Inner projections for two anyons with statistics parameter 1/5 in a trap, with inverse-quartic repulsion

Two anyons in a plane gain the phase exp(iπα), α = 1/5, on exchange, and their wavefunction vanishes at contact. They have H = ½(p₁² + p₂² + r₁² + r₂²) + V in oscillator units, with V = 5/r⁴ at distance r. E is the second level with relative angular momentum α and an unexcited centre of mass.

Bounds are rounded outwards (lower ones down, upper ones up). Gaps come from the printed numbers.

Write the state as f(r) times the free r^(1/5) exp(−r²/4). On f, H = 11/5 + K + V, and means ⟨…⟩ have the weight r^(7/5) exp(−r²/2). Here Krᵏ = k rᵏ − k(k + 2/5) rᵏ⁻², so Kr = −(7/5)/r + r, Kr² = −24/5 + 2r² and Kr³ = −(51/5)r + 3r³. Its levels are 0, 2, 4, 6, … ⟨Krᵏ⟩ = 0 and ⟨r⟩ = μ = √2 Γ(17/10)/Γ(6/5) ≈ 1.399535 give ⟨r⁻¹⟩ = (5/7)μ, ⟨r²⟩ = 12/5, ⟨r³⟩ = (17/5)μ, ⟨r⁴⟩ = 264/25, ⟨r⁵⟩ = (459/25)μ, ⟨r⁶⟩ = 8448/125, ⟨r⁷⟩ = (16983/125)μ, ⟨r⁸⟩ = 354816/625, ⟨r⁹⟩ = (798201/625)μ and ⟨r¹⁰⟩ = 18450432/3125.

Schwarz's inequality gives V ≥ |g⟩⟨g|/⟨g²/V⟩ for any g. Choosing g = (K − ε)f makes this weaker repulsion solvable: it lifts as many of K's levels above ε as the quadratic form G = ⟨fg⟩ + ⟨g²/V⟩ has negative directions. Try f = 1 − (5/12)r², with Kf = 2 − (5/6)r² and 1/V = r⁴/5:
⟨f²⟩ = ⟨1 − (5/6)r² + (25/144)r⁴⟩ = 1 − 2 + 11/6 = 5/6
⟨r⁴f²⟩ = ⟨r⁴ − (5/6)r⁶ + (25/144)r⁸⟩ = 264/25 − 1408/25 + 2464/25 = 264/5.
So G = (264/25)(ε − 2)² − (5/6)(ε − 2), negative from 2.000 to 2.079. Hence E − 11/5 ≥ 2.078.

At ε = 3.507, one of two levels must be lifted:
f = 1 − 3.93r + 6.4r² − 2.03r³
g = 5.502/r − 34.227 + 30.55851r − 9.6448r² + 1.02921r³
⟨fg⟩ ≈ −5.9314
⟨g²/V⟩ ≈ 5.9208.
G ≈ −0.0106 < 0, so E − 11/5 ≥ 3.507. Bazley's projection on 2, 3, 4, 8 and 16 of K's eigenfunctions gives 2.265, 2.928, 3.381, 3.522 and 3.526.

Building f from the first n of 1, r, r², …, with Rayleigh–Ritz in r, r², r³, …, encloses E − 11/5. Gaps are relative to V's shift of this level, about 1.54.
n | lower | upper | gap | time
3 | 2.61 | 3.87 | 82% | 10 ms
4 | 3.50 | 3.61 | 7.1% | 10 ms
6 | 3.534 | 3.546 | 0.78% | 20 ms
8 | 3.5348 | 3.5422 | 0.48% | 30 ms
12 | 3.53890 | 3.53941 | 0.033% | 60 ms
16 | 3.53904 | 3.53922 | 0.012% | 0.11 s
24 | 3.5391371 | 3.5391427 | 0.00036% | 0.24 s
So 5.7391371 ≤ E ≤ 5.7391427.